What an optimal P, Q and G certificate looks like

Example 1: trioxidane, in cc-pVDZ

Trioxidane (H₂O₃, SMILES OOO, with its heavy atoms numbered from the left). Its nuclei are fixed at these points, in Å:
O1 1.134 0.124 −0.231
O2 0 0 0.565
O3 −1.134 −0.124 −0.231
H4 1.437 −0.781 −0.412
H5 −1.437 0.781 −0.412
We keep 20 electrons in 49 localized RHF/cc-pVDZ orbitals, and freeze 6 core electrons. Filled in Hartree–Fock: 1 = sp(O1), 2 = p(O1), 3 = σ(O1–O2), 4 = σ(O1–H4), 5 = sp(O2), 6 = p(O2), 7 = σ(O2–O3), 8 = sp(O3), 9 = p(O3), 10 = σ(O3–H5). Empty: 11 = σ*(O1–O2), 12 = σ*(O1–H4), 13 = σ*(O2–O3), 14 = σ*(O3–H5). Outer (empty, and beyond the valence shells): 15–23 = s, px, py, pz, dxy, dyz, dz², dxz, dx²−y² on O1; 24–32 = s, px, py, pz, dxy, dyz, dz², dxz, dx²−y² on O2; 33–41 = s, px, py, pz, dxy, dyz, dz², dxz, dx²−y² on O3; 42–45 = s, px, py, pz on H4; 46–49 = s, px, py, pz on H5.

H is the Hamiltonian in these orbitals, defined by its integrals rounded to doubles, and E₀ is its lowest singlet energy, in this finite basis and not the continuum. Energies are in millihartree, measured from the Hartree–Fock energy, rounded to −225.55854 hartree. Hartree–Fock means the solution that our iterations reach, which need not be the lowest. Bounds are proved, rounding errors included, and other numbers are only computed. The bounds are rounded outwards, and the windows between them come from the printed numbers. A solve can stop short of its optimum, usually by under 0.1 millihartree, so two solves of the same program can differ slightly.

A lower bound L comes from a semidefinite program that writes H − L as a sum of squares, plus terms that vanish at this electron number and spin. The P, Q and G conditions supply the squares O†O in which O is a sum of terms a_p a_q (P), of terms a†_p a†_q (Q), or of terms a†_p a_q and a constant (G).

An upper bound comes from a trial state, for which we try two or more choices of orbitals and starting point, suggested by a rough solve of a larger program that also has squares of cubic operators, and keep the most promising. Apart from the bound, we compute the state's second-order perturbation correction, from a random sample of its terms if there are too many to sum.

A selected-CI trial state of about 1.8 million determinants in localized orbitals gives E₀ ≤ −581.7, and second-order perturbation theory would lower its energy by 18.3. P, Q and G give E₀ ≥ −782.0, so the window between the bounds is 200.3 wide.

Each condition splits into blocks by the spin of O. Singlet P has the terms b(p,q) = (a_p↑ a_q↓ + a_q↑ a_p↓)/√2 and b(p,p) = a_p↑ a_p↓, and singlet Q has their adjoints. Singlet G has e(p,q) = (a†_p↑ a_q↑ + a†_p↓ a_q↓)/√2. For a triplet block we show one spin component, which carries the weight of all three. Every term of G has its Hartree–Fock mean subtracted. A block's weight is the sum of its squared coefficients, its rank counts its orthogonal squares that weigh over 1 millihartree, and its slack is the mean of its squares in the trial state. The slacks add up to the window, apart from rounding. A spin multiplet of squares counts once in the rank, and in full in the weight.
block | rank | weight | slack
singlet P | 756 | 71000 | 31.00
triplet P | 614 | 160000 | 26.14
singlet Q | 34 | 3000 | 9.46
triplet Q | 6 | 550 | 2.60
singlet G | 386 | 110000 | 97.37
triplet G | 241 | 57000 | 33.53

Let Z be a block's Gram matrix, so that its squares sum to Σ Z_AB A†B over its terms A and B. A term's weight is Z_AA. Completing the square on A splits off Z_AA O†O, with O = Σ_B (Z_AB/Z_AA) B. The bound is tight only if O nearly annihilates the ground state. If Hartree–Fock dominates that state, O is built mostly of terms that annihilate Hartree–Fock, and uses the other terms X to cancel what correlation leaves. If X is nearly orthogonal to the rest of those, its best coefficient is about −Σ_B c_B ⟨X†B⟩/⟨X†X⟩, where the c_B are the coefficients of the terms that annihilate Hartree–Fock. Below, means are in the trial state, in thousandths.

Singlet P. Here are some of its heaviest terms.
term | orbitals | weight
b(44,44) | outer py(H4) | 510
b(20,20) | outer dyz(O1) | 480
b(37,37) | outer dxy(O3) | 470
b(31,31) | outer dxz(O2) | 460
b(39,39) | outer dz²(O3) | 450
b(32,32) | outer dx²−y²(O2) | 450
b(29,29) | outer dyz(O2) | 440
b(30,30) | outer dz²(O2) | 440

Complete the square on b(44,44). The largest term of O that doesn't annihilate Hartree–Fock is X = b(4,4), for σ(O1–H4), with ⟨X†X⟩ = 979. The largest that do are these.
term B | orbitals | coefficient | ⟨B†B⟩ | ⟨X†B⟩
b(44,44) | outer py(H4) | 1.00 | 0.10 | −9
b(12,12) | σ*(O1–H4) | 0.23 | 6.7 | −71
b(42,12) | outer s(H4) and σ*(O1–H4) | 0.23 | 0.47 | −18
b(44,12) | outer py(H4) and σ*(O1–H4) | 0.23 | 0.058 | 4
b(42,42) | outer s(H4) | 0.15 | 0.20 | −12
b(43,43) | outer px(H4) | 0.12 | 0.23 | −13
b(45,45) | outer pz(H4) | 0.12 | 0.24 | −14
These suggest −(−1.00·9 − 0.23·71 − 0.23·18 + 0.23·4 − 0.15·12 − 0.12·13 − 0.12·14)/979 = 0.034 for the coefficient of X, and the certificate has 0.051.
With only the terms that annihilate Hartree–Fock, ⟨O†O⟩ would be 1.6. With all its terms it is 0.25.

Complete the square on b(30,30). The largest term of O that doesn't annihilate Hartree–Fock is X = b(5,5), for sp(O2), with ⟨X†X⟩ = 979. The largest that do are these.
term B | orbitals | coefficient | ⟨B†B⟩ | ⟨X†B⟩
b(30,30) | outer dz²(O2) | 1.00 | 0.36 | −13
b(29,29) | outer dyz(O2) | 0.76 | 0.54 | −12
b(31,31) | outer dxz(O2) | 0.69 | 0.25 | −11
b(32,32) | outer dx²−y²(O2) | 0.17 | 0.43 | −8
b(28,28) | outer dxy(O2) | 0.14 | 0.46 | −8
b(27,27) | outer pz(O2) | 0.14 | 0.68 | −19
These suggest −(−1.00·13 − 0.76·12 − 0.69·11 − 0.17·8 − 0.14·8 − 0.14·19)/979 = 0.036 for the coefficient of X, and the certificate has 0.100.
With only the terms that annihilate Hartree–Fock, ⟨O†O⟩ would be 5.4. With all its terms it is 4.6.

Triplet P. Here are some of its heaviest terms.
term | orbitals | weight
a48↑ a10↑ | outer py(H5) and σ(O3–H5) | 2100
a28↑ a6↑ | outer dxy(O2) and p(O2) | 1800
a39↑ a9↑ | outer dz²(O3) and p(O3) | 1700
a32↑ a6↑ | outer dx²−y²(O2) and p(O2) | 1700
a22↑ a2↑ | outer dxz(O1) and p(O1) | 1600
a47↑ a10↑ | outer px(H5) and σ(O3–H5) | 1500
a45↑ a4↑ | outer pz(H4) and σ(O1–H4) | 1400
a41↑ a37↑ | outer dx²−y²(O3) and outer dxy(O3) | 1300

Complete the square on a48↑ a10↑. Its largest terms are these.
term B | orbitals | coefficient | ⟨B†B⟩
a48↑ a10↑ | outer py(H5) and σ(O3–H5) | 1.00 | 0.11
a46↑ a10↑ | outer s(H5) and σ(O3–H5) | 0.18 | 0.37
a48↑ a7↑ | outer py(H5) and σ(O2–O3) | −0.18 | 0.36
a48↑ a8↑ | outer py(H5) and sp(O3) | −0.17 | 0.29
a49↑ a9↑ | outer pz(H5) and p(O3) | 0.13 | 0.44
a41↑ a10↑ | outer dx²−y²(O3) and σ(O3–H5) | −0.13 | 1.1
a47↑ a10↑ | outer px(H5) and σ(O3–H5) | −0.12 | 0.30
With only the terms that annihilate Hartree–Fock, ⟨O†O⟩ would be 0.03. With all its terms it is 0.03.

Complete the square on a45↑ a4↑. Its largest terms are these.
term B | orbitals | coefficient | ⟨B†B⟩
a45↑ a4↑ | outer pz(H4) and σ(O1–H4) | 1.00 | 0.40
a45↑ a1↑ | outer pz(H4) and sp(O1) | −0.29 | 0.72
a44↑ a2↑ | outer py(H4) and p(O1) | 0.17 | 0.36
a42↑ a2↑ | outer s(H4) and p(O1) | −0.16 | 0.83
a12↑ a2↑ | σ*(O1–H4) and p(O1) | −0.13 | 10.7
With only the terms that annihilate Hartree–Fock, ⟨O†O⟩ would be 0.08. With all its terms it is 0.08.

Singlet Q. Here are some of its heaviest terms.
term | orbitals | weight
b(5,5)† | sp(O2) | 250
b(8,8)† | sp(O3) | 230
b(4,4)† | σ(O1–H4) | 230
b(7,7)† | σ(O2–O3) | 170
b(6,5)† | p(O2) and sp(O2) | 130
b(9,9)† | p(O3) | 130
b(6,6)† | p(O2) | 120
b(9,8)† | p(O3) and sp(O3) | 120

Complete the square on b(5,5)†. The largest term of O that doesn't annihilate Hartree–Fock is X = b(11,11)†, for σ*(O1–O2), with ⟨X†X⟩ = 955. The largest that do are these.
term B | orbitals | coefficient | ⟨B†B⟩ | ⟨X†B⟩
b(5,5)† | sp(O2) | 1.00 | 5.3 | −28
b(6,6)† | p(O2) | 0.33 | 5.1 | −21
b(11,3)† | σ*(O1–O2) and σ(O1–O2) | −0.14 | 18.0 | −6
b(13,7)† | σ*(O2–O3) and σ(O2–O3) | 0.14 | 18.0 | 0
b(3,3)† | σ(O1–O2) | 0.12 | 15.2 | −111
These suggest −(−1.00·28 − 0.33·21 + 0.14·6 − 0.12·111)/955 = 0.050 for the coefficient of X, and the certificate has 0.075.
With only the terms that annihilate Hartree–Fock, ⟨O†O⟩ would be 11.1. With all its terms it is 5.2.

Triplet Q. Here are some of its heaviest terms.
term | orbitals | weight
a†13↑ a†7↑ | σ*(O2–O3) and σ(O2–O3) | 210
a†14↑ a†10↑ | σ*(O3–H5) and σ(O3–H5) | 13

Complete the square on a†13↑ a†7↑. The largest term of O that doesn't annihilate Hartree–Fock is X = a†34↑ a†13↑, for outer px(O3) and σ*(O2–O3), with ⟨X†X⟩ = 965. The largest that do are these.
term B | orbitals | coefficient | ⟨B†B⟩ | ⟨X†B⟩
a†13↑ a†7↑ | σ*(O2–O3) and σ(O2–O3) | 1.00 | 6.9 | −7
a†11↑ a†3↑ | σ*(O1–O2) and σ(O1–O2) | −0.30 | 6.9 | 0
a†14↑ a†10↑ | σ*(O3–H5) and σ(O3–H5) | −0.24 | 5.3 | 0
a†11↑ a†9↑ | σ*(O1–O2) and p(O3) | −0.11 | 12.0 | 0
a†13↑ a†2↑ | σ*(O2–O3) and p(O1) | −0.09 | 12.0 | −2
These suggest −(−1.00·7 + 0.09·2)/965 = 0.007 for the coefficient of X, and the certificate has 0.006.
With only the terms that annihilate Hartree–Fock, ⟨O†O⟩ would be 6.4. With all its terms it is 6.3.

Singlet G. Here are some of its heaviest terms.
term | orbitals | weight
e(10,48) | outer py(H5) → σ(O3–H5) | 1200
e(6,29) | outer dyz(O2) → p(O2) | 1000
e(6,28) | outer dxy(O2) → p(O2) | 1000
e(2,21) | outer dz²(O1) → p(O1) | 980
e(6,32) | outer dx²−y²(O2) → p(O2) | 930
e(9,40) | outer dxz(O3) → p(O3) | 920
e(10,47) | outer px(H5) → σ(O3–H5) | 880
e(10,49) | outer pz(H5) → σ(O3–H5) | 840

Complete the square on e(10,48). The largest term of O that doesn't annihilate Hartree–Fock is X = e(14,10), for σ(O3–H5) → σ*(O3–H5), with ⟨X†X⟩ = 986. The largest that do are these.
term B | orbitals | coefficient | ⟨B†B⟩ | ⟨X†B⟩
e(10,48) | outer py(H5) → σ(O3–H5) | 1.00 | 0.37 | −3
e(10,46) | outer s(H5) → σ(O3–H5) | 0.23 | 0.69 | −13
e(10,14) | σ*(O3–H5) → σ(O3–H5) | 0.18 | 12.0 | −71
e(7,48) | outer py(H5) → σ(O2–O3) | −0.15 | 0.045 | 1
e(9,49) | outer pz(H5) → p(O3) | 0.12 | 0.67 | −17
e(10,47) | outer px(H5) → σ(O3–H5) | −0.11 | 0.45 | 1
These suggest −(−1.00·3 − 0.23·13 − 0.18·71 − 0.15·1 − 0.12·17 − 0.11·1)/986 = 0.021 for the coefficient of X, and the certificate has 0.035.
With only the terms that annihilate Hartree–Fock, ⟨O†O⟩ would be 3.3. With all its terms it is 0.37.

Complete the square on e(10,49). The largest term of O that doesn't annihilate Hartree–Fock is X = e(49,10), for σ(O3–H5) → outer pz(H5), with ⟨X†X⟩ = 985. The largest that do are these.
term B | orbitals | coefficient | ⟨B†B⟩ | ⟨X†B⟩
e(10,49) | outer pz(H5) → σ(O3–H5) | 1.00 | 0.46 | −14
e(8,49) | outer pz(H5) → sp(O3) | −0.24 | 0.16 | 3
e(9,33) | outer s(O3) → p(O3) | −0.19 | 0.29 | 4
e(9,35) | outer py(O3) → p(O3) | −0.18 | 0.25 | 2
e(9,48) | outer py(H5) → p(O3) | 0.16 | 0.030 | 0
These suggest −(−1.00·14 − 0.24·3 − 0.19·4 − 0.18·2)/985 = 0.016 for the coefficient of X, and the certificate has 0.027.
With only the terms that annihilate Hartree–Fock, ⟨O†O⟩ would be 1.2. With all its terms it is 0.48.

Triplet G. Here are some of its heaviest terms.
term | orbitals | weight
a†10↓ a48↑ | outer py(H5) → σ(O3–H5) | 1100
a†10↓ a47↑ | outer px(H5) → σ(O3–H5) | 790
a†6↓ a29↑ | outer dyz(O2) → p(O2) | 740
a†6↓ a28↑ | outer dxy(O2) → p(O2) | 730
a†9↓ a39↑ | outer dz²(O3) → p(O3) | 660
a†6↓ a32↑ | outer dx²−y²(O2) → p(O2) | 620
a†2↓ a22↑ | outer dxz(O1) → p(O1) | 590
a†8↓ a41↑ | outer dx²−y²(O3) → sp(O3) | 520

Complete the square on a†10↓ a48↑. The largest term of O that doesn't annihilate Hartree–Fock is X = a†48↓ a10↑, for σ(O3–H5) → outer py(H5), with ⟨X†X⟩ = 985. The largest that do are these.
term B | orbitals | coefficient | ⟨B†B⟩ | ⟨X†B⟩
a†10↓ a48↑ | outer py(H5) → σ(O3–H5) | 1.00 | 0.20 | 9
a†8↓ a48↑ | outer py(H5) → sp(O3) | −0.16 | 0.034 | −1
a†7↓ a48↑ | outer py(H5) → σ(O2–O3) | −0.16 | 0.031 | −2
a†10↓ a47↑ | outer px(H5) → σ(O3–H5) | −0.14 | 0.37 | 1
a†10↓ a46↑ | outer s(H5) → σ(O3–H5) | 0.12 | 0.46 | 5
a†9↓ a49↑ | outer pz(H5) → p(O3) | 0.11 | 0.12 | 1
These suggest −(1.00·9 + 0.16·1 + 0.16·2 − 0.14·1 + 0.12·5 + 0.11·1)/985 = −0.010 for the coefficient of X, and the certificate has −0.014.
With only the terms that annihilate Hartree–Fock, ⟨O†O⟩ would be 0.31. With all its terms it is 0.10.

Complete the square on a†6↓ a32↑. The largest term of O that doesn't annihilate Hartree–Fock is X = a†32↓ a6↑, for p(O2) → outer dx²−y²(O2), with ⟨X†X⟩ = 986. The largest that do are these.
term B | orbitals | coefficient | ⟨B†B⟩ | ⟨X†B⟩
a†6↓ a32↑ | outer dx²−y²(O2) → p(O2) | 1.00 | 0.56 | 17
a†6↓ a30↑ | outer dz²(O2) → p(O2) | 0.46 | 0.32 | 8
a†7↓ a28↑ | outer dxy(O2) → σ(O2–O3) | 0.44 | 0.17 | −4
a†3↓ a28↑ | outer dxy(O2) → σ(O1–O2) | −0.44 | 0.17 | 4
a†5↓ a29↑ | outer dyz(O2) → sp(O2) | −0.44 | 0.38 | −1
a†7↓ a29↑ | outer dyz(O2) → σ(O2–O3) | 0.39 | 0.20 | 1
a†3↓ a29↑ | outer dyz(O2) → σ(O1–O2) | 0.39 | 0.20 | 1
These suggest −(1.00·17 + 0.46·8 − 0.44·4 − 0.44·4 + 0.44·1 + 0.39·1 + 0.39·1)/986 = −0.019 for the coefficient of X, and the certificate has −0.030.
With only the terms that annihilate Hartree–Fock, ⟨O†O⟩ would be 1.6. With all its terms it is 0.79.

Example 2: methyl hydroperoxide, in 6-31G*

The definitions and methods carry over from above, with every symbol now referring to this example.

Methyl hydroperoxide (CH₄O₂, SMILES COO, with its heavy atoms numbered from the left). Its nuclei are fixed at these points, in Å:
C −0.194 1.15 0
O2 0.566 −0.026 0
O3 −0.321 −1.148 0
H4 −0.821 1.217 −0.894
H5 −0.821 1.217 0.894
H6 0.547 1.947 0
H7 0.294 −1.892 0
We keep 20 electrons in 47 localized RHF/6-31G* orbitals, and freeze 6 core electrons. Filled in Hartree–Fock: 1 = σ(C–O2), 2 = σ(C–H4), 3 = σ(C–H5), 4 = σ(C–H6), 5 = sp(O2), 6 = pz(O2), 7 = σ(O2–O3), 8 = sp(O3), 9 = pz(O3), 10 = σ(O3–H7). Empty: 11 = σ*(C–O2), 12 = σ*(C–H4), 13 = σ*(C–H5), 14 = σ*(C–H6), 15 = σ*(O2–O3), 16 = σ*(O3–H7). Outer (empty, and beyond the valence shells): 17–25 = s, px, py, pz, dxy, dyz, dz², dxz, dx²−y² on C; 26–34 = s, px, py, pz, dxy, dyz, dz², dxz, dx²−y² on O2; 35–43 = s, px, py, pz, dxy, dyz, dz², dxz, dx²−y² on O3; 44 = s on H4; 45 = s on H5; 46 = s on H6; 47 = s on H7.

Energies are in millihartree, measured from the Hartree–Fock energy, rounded to −189.79188 hartree.

A selected-CI trial state of about 1 million determinants in localized orbitals gives E₀ ≤ −505.3, and second-order perturbation theory would lower its energy by 17.9. P, Q and G give E₀ ≥ −687.7, so the window between the bounds is 182.4 wide.

block | rank | weight | slack
singlet P | 685 | 53000 | 26.79
triplet P | 545 | 110000 | 22.06
singlet Q | 29 | 2900 | 9.30
triplet Q | 3 | 310 | 1.52
singlet G | 360 | 85000 | 92.79
triplet G | 220 | 42000 | 29.85

Singlet P. Here are some of its heaviest terms.
term | orbitals | weight
b(39,39) | outer dxy(O3) | 370
b(43,43) | outer dx²−y²(O3) | 350
b(41,41) | outer dz²(O3) | 340
b(25,25) | outer dx²−y²(C) | 340
b(30,30) | outer dxy(O2) | 340
b(22,22) | outer dyz(C) | 330
b(23,23) | outer dz²(C) | 330
b(24,24) | outer dxz(C) | 320

Complete the square on b(39,39). The largest term of O that doesn't annihilate Hartree–Fock is X = b(8,8), for sp(O3), with ⟨X†X⟩ = 980. The largest that do are these.
term B | orbitals | coefficient | ⟨B†B⟩ | ⟨X†B⟩
b(39,39) | outer dxy(O3) | 1.00 | 0.33 | −12
b(43,43) | outer dx²−y²(O3) | 0.77 | 0.46 | −14
b(42,42) | outer dxz(O3) | 0.29 | 0.69 | −14
b(40,40) | outer dyz(O3) | 0.29 | 0.61 | −8
b(41,41) | outer dz²(O3) | 0.18 | 0.74 | −9
b(36,36) | outer px(O3) | 0.14 | 0.89 | −24
b(39,15) | outer dxy(O3) and σ*(O2–O3) | 0.14 | 0.59 | −16
These suggest −(−1.00·12 − 0.77·14 − 0.29·14 − 0.29·8 − 0.18·9 − 0.14·24 − 0.14·16)/980 = 0.037 for the coefficient of X, and the certificate has 0.086.
With only the terms that annihilate Hartree–Fock, ⟨O†O⟩ would be 5.4. With all its terms it is 4.0.

Complete the square on b(22,22). The largest term of O that doesn't annihilate Hartree–Fock is X = b(3,3), for σ(C–H5), with ⟨X†X⟩ = 981. The largest that do are these.
term B | orbitals | coefficient | ⟨B†B⟩ | ⟨X†B⟩
b(22,22) | outer dyz(C) | 1.00 | 0.31 | −9
b(23,23) | outer dz²(C) | 0.57 | 0.29 | −11
b(25,23) | outer dx²−y²(C) and outer dz²(C) | 0.34 | 0.083 | 3
b(24,24) | outer dxz(C) | 0.31 | 0.27 | −10
b(21,21) | outer dxy(C) | 0.31 | 0.20 | −4
These suggest −(−1.00·9 − 0.57·11 + 0.34·3 − 0.31·10 − 0.31·4)/981 = 0.019 for the coefficient of X, and the certificate has 0.060.
With only the terms that annihilate Hartree–Fock, ⟨O†O⟩ would be 5.0. With all its terms it is 2.9.

Triplet P. Here are some of its heaviest terms.
term | orbitals | weight
a41↑ a9↑ | outer dz²(O3) and pz(O3) | 1400
a32↑ a6↑ | outer dz²(O2) and pz(O2) | 1400
a33↑ a6↑ | outer dxz(O2) and pz(O2) | 1300
a42↑ a9↑ | outer dxz(O3) and pz(O3) | 1300
a31↑ a6↑ | outer dyz(O2) and pz(O2) | 1300
a40↑ a9↑ | outer dyz(O3) and pz(O3) | 1200
a45↑ a3↑ | outer s(H5) and σ(C–H5) | 1200
a46↑ a4↑ | outer s(H6) and σ(C–H6) | 1100

Complete the square on a41↑ a9↑. Its largest terms are these.
term B | orbitals | coefficient | ⟨B†B⟩
a41↑ a9↑ | outer dz²(O3) and pz(O3) | 1.00 | 0.53
a42↑ a8↑ | outer dxz(O3) and sp(O3) | 0.31 | 1.5
a40↑ a7↑ | outer dyz(O3) and σ(O2–O3) | −0.24 | 1.8
a40↑ a10↑ | outer dyz(O3) and σ(O3–H7) | 0.23 | 1.9
a42↑ a10↑ | outer dxz(O3) and σ(O3–H7) | −0.23 | 1.8
With only the terms that annihilate Hartree–Fock, ⟨O†O⟩ would be 0.31. With all its terms it is 0.30.

Complete the square on a32↑ a6↑. Its largest terms are these.
term B | orbitals | coefficient | ⟨B†B⟩
a32↑ a6↑ | outer dz²(O2) and pz(O2) | 1.00 | 0.56
a33↑ a5↑ | outer dxz(O2) and sp(O2) | −0.33 | 1.6
a31↑ a7↑ | outer dyz(O2) and σ(O2–O3) | 0.24 | 1.8
a31↑ a1↑ | outer dyz(O2) and σ(C–O2) | −0.23 | 1.8
a33↑ a1↑ | outer dxz(O2) and σ(C–O2) | 0.21 | 1.8
a33↑ a7↑ | outer dxz(O2) and σ(O2–O3) | 0.18 | 1.8
a26↑ a6↑ | outer s(O2) and pz(O2) | −0.14 | 2.2
a31↑ a5↑ | outer dyz(O2) and sp(O2) | 0.09 | 1.9
With only the terms that annihilate Hartree–Fock, ⟨O†O⟩ would be 0.32. With all its terms it is 0.31.

Singlet Q. Here are some of its heaviest terms.
term | orbitals | weight
b(10,10)† | σ(O3–H7) | 260
b(8,8)† | sp(O3) | 250
b(5,5)† | sp(O2) | 250
b(4,4)† | σ(C–H6) | 220
b(1,1)† | σ(C–O2) | 220
b(2,2)† | σ(C–H4) | 200
b(7,7)† | σ(O2–O3) | 180
b(9,9)† | pz(O3) | 130

Complete the square on b(10,10)†. The largest term of O that doesn't annihilate Hartree–Fock is X = b(16,16)†, for σ*(O3–H7), with ⟨X†X⟩ = 983. The largest that do are these.
term B | orbitals | coefficient | ⟨B†B⟩ | ⟨X†B⟩
b(10,10)† | σ(O3–H7) | 1.00 | 7.7 | −73
b(9,9)† | pz(O3) | 0.25 | 5.3 | −14
b(8,8)† | sp(O3) | 0.20 | 5.1 | −18
b(7,7)† | σ(O2–O3) | 0.11 | 17.8 | −5
b(10,8)† | σ(O3–H7) and sp(O3) | 0.08 | 2.1 | 24
These suggest −(−1.00·73 − 0.25·14 − 0.20·18 − 0.11·5 + 0.08·24)/983 = 0.080 for the coefficient of X, and the certificate has 0.102.
With only the terms that annihilate Hartree–Fock, ⟨O†O⟩ would be 11.2. With all its terms it is 3.4.

Triplet Q. Here are some of its heaviest terms.
term | orbitals | weight
a†15↑ a†7↑ | σ*(O2–O3) and σ(O2–O3) | 220
a†11↑ a†1↑ | σ*(C–O2) and σ(C–O2) | 26
a†16↑ a†10↑ | σ*(O3–H7) and σ(O3–H7) | 15

Complete the square on a†15↑ a†7↑. The largest term of O that doesn't annihilate Hartree–Fock is X = a†36↑ a†15↑, for outer px(O3) and σ*(O2–O3), with ⟨X†X⟩ = 963. The largest that do are these.
term B | orbitals | coefficient | ⟨B†B⟩ | ⟨X†B⟩
a†15↑ a†7↑ | σ*(O2–O3) and σ(O2–O3) | 1.00 | 7.6 | −6
a†11↑ a†1↑ | σ*(C–O2) and σ(C–O2) | −0.31 | 6.5 | 0
a†16↑ a†10↑ | σ*(O3–H7) and σ(O3–H7) | −0.25 | 4.8 | 0
a†15↑ a†1↑ | σ*(O2–O3) and σ(C–O2) | 0.09 | 15.2 | 0
a†39↑ a†8↑ | outer dxy(O3) and sp(O3) | −0.08 | 11.7 | 0
a†30↑ a†5↑ | outer dxy(O2) and sp(O2) | 0.08 | 12.0 | 0
a†41↑ a†8↑ | outer dz²(O3) and sp(O3) | 0.08 | 12.0 | 0
a†32↑ a†5↑ | outer dz²(O2) and sp(O2) | −0.07 | 12.2 | 0
These suggest −(−1.00·6)/963 = 0.006 for the coefficient of X, and the certificate has 0.008.
With only the terms that annihilate Hartree–Fock, ⟨O†O⟩ would be 6.8. With all its terms it is 6.7.

Singlet G. Here are some of its heaviest terms.
term | orbitals | weight
e(9,41) | outer dz²(O3) → pz(O3) | 850
e(6,32) | outer dz²(O2) → pz(O2) | 840
e(6,33) | outer dxz(O2) → pz(O2) | 760
e(9,42) | outer dxz(O3) → pz(O3) | 750
e(9,38) | outer pz(O3) → pz(O3) | 740
e(6,29) | outer pz(O2) → pz(O2) | 740
e(9,40) | outer dyz(O3) → pz(O3) | 730
e(10,16) | σ*(O3–H7) → σ(O3–H7) | 650

Complete the square on e(9,41). The largest term of O that doesn't annihilate Hartree–Fock is X = e(41,9), for pz(O3) → outer dz²(O3), with ⟨X†X⟩ = 987. The largest that do are these.
term B | orbitals | coefficient | ⟨B†B⟩ | ⟨X†B⟩
e(9,41) | outer dz²(O3) → pz(O3) | 1.00 | 2.2 | −24
e(8,42) | outer dxz(O3) → sp(O3) | −0.54 | 0.85 | 19
e(7,40) | outer dyz(O3) → σ(O2–O3) | 0.45 | 0.82 | −16
e(10,40) | outer dyz(O3) → σ(O3–H7) | −0.40 | 0.64 | 15
e(10,42) | outer dxz(O3) → σ(O3–H7) | 0.35 | 0.53 | −13
e(7,42) | outer dxz(O3) → σ(O2–O3) | 0.30 | 0.44 | −11
e(8,9) | pz(O3) → sp(O3) | 0.21 | 12.5 | 2
e(8,38) | outer pz(O3) → sp(O3) | −0.20 | 0.45 | 6
These suggest −(−1.00·24 − 0.54·19 − 0.45·16 − 0.40·15 − 0.35·13 − 0.30·11 + 0.21·2 − 0.20·6)/987 = 0.057 for the coefficient of X, and the certificate has 0.078.
With only the terms that annihilate Hartree–Fock, ⟨O†O⟩ would be 10.6. With all its terms it is 2.3.

Complete the square on e(10,16). The largest term of O that doesn't annihilate Hartree–Fock is X = e(16,10), for σ(O3–H7) → σ*(O3–H7), with ⟨X†X⟩ = 986. The largest that do are these.
term B | orbitals | coefficient | ⟨B†B⟩ | ⟨X†B⟩
e(10,16) | σ*(O3–H7) → σ(O3–H7) | 1.00 | 12.0 | −73
e(10,47) | outer s(H7) → σ(O3–H7) | 0.39 | 0.67 | −12
e(9,38) | outer pz(O3) → pz(O3) | −0.39 | 11.6 | 48
e(10,35) | outer s(O3) → σ(O3–H7) | −0.28 | 0.27 | 4
e(10,36) | outer px(O3) → σ(O3–H7) | −0.27 | 0.98 | 10
e(10,37) | outer py(O3) → σ(O3–H7) | 0.26 | 0.88 | −8
These suggest −(−1.00·73 − 0.39·12 − 0.39·48 − 0.28·4 − 0.27·10 − 0.26·8)/986 = 0.104 for the coefficient of X, and the certificate has 0.151.
With only the terms that annihilate Hartree–Fock, ⟨O†O⟩ would be 53.8. With all its terms it is 3.9.

Triplet G. Here are some of its heaviest terms.
term | orbitals | weight
a†10↓ a47↑ | outer s(H7) → σ(O3–H7) | 730
a†3↓ a45↑ | outer s(H5) → σ(C–H5) | 610
a†4↓ a46↑ | outer s(H6) → σ(C–H6) | 610
a†6↓ a32↑ | outer dz²(O2) → pz(O2) | 570
a†9↓ a41↑ | outer dz²(O3) → pz(O3) | 570
a†6↓ a33↑ | outer dxz(O2) → pz(O2) | 510
a†9↓ a40↑ | outer dyz(O3) → pz(O3) | 500
a†6↓ a31↑ | outer dyz(O2) → pz(O2) | 500

Complete the square on a†10↓ a47↑. The largest term of O that doesn't annihilate Hartree–Fock is X = a†16↓ a10↑, for σ(O3–H7) → σ*(O3–H7), with ⟨X†X⟩ = 981. The largest that do are these.
term B | orbitals | coefficient | ⟨B†B⟩ | ⟨X†B⟩
a†10↓ a47↑ | outer s(H7) → σ(O3–H7) | 1.00 | 0.47 | 12
a†10↓ a16↑ | σ*(O3–H7) → σ(O3–H7) | 0.34 | 6.7 | 73
a†10↓ a39↑ | outer dxy(O3) → σ(O3–H7) | −0.27 | 0.27 | −4
a†10↓ a36↑ | outer px(O3) → σ(O3–H7) | 0.22 | 0.61 | −10
a†10↓ a41↑ | outer dz²(O3) → σ(O3–H7) | −0.20 | 0.23 | −2
a†10↓ a37↑ | outer py(O3) → σ(O3–H7) | −0.17 | 0.29 | 8
a†16↓ a47↑ | outer s(H7) → σ*(O3–H7) | 0.16 | 0.61 | 2
a†10↓ a35↑ | outer s(O3) → σ(O3–H7) | 0.13 | 0.36 | −4
These suggest −(1.00·12 + 0.34·73 + 0.27·4 − 0.22·10 + 0.20·2 − 0.17·8 + 0.16·2 − 0.13·4)/981 = −0.035 for the coefficient of X, and the certificate has −0.042.
With only the terms that annihilate Hartree–Fock, ⟨O†O⟩ would be 1.8. With all its terms it is 0.28.

Complete the square on a†3↓ a45↑. The largest term of O that doesn't annihilate Hartree–Fock is X = a†13↓ a3↑, for σ(C–H5) → σ*(C–H5), with ⟨X†X⟩ = 982. The largest that do are these.
term B | orbitals | coefficient | ⟨B†B⟩ | ⟨X†B⟩
a†3↓ a45↑ | outer s(H5) → σ(C–H5) | 1.00 | 0.87 | 5
a†3↓ a13↑ | σ*(C–H5) → σ(C–H5) | 0.42 | 7.1 | 79
a†3↓ a17↑ | outer s(C) → σ(C–H5) | 0.18 | 0.13 | −2
a†3↓ a24↑ | outer dxz(C) → σ(C–H5) | −0.14 | 0.37 | −6
a†3↓ a29↑ | outer pz(O2) → σ(C–H5) | −0.10 | 0.10 | −2
These suggest −(1.00·5 + 0.42·79 − 0.18·2 + 0.14·6 + 0.10·2)/982 = −0.040 for the coefficient of X, and the certificate has −0.047.
With only the terms that annihilate Hartree–Fock, ⟨O†O⟩ would be 2.6. With all its terms it is 0.26.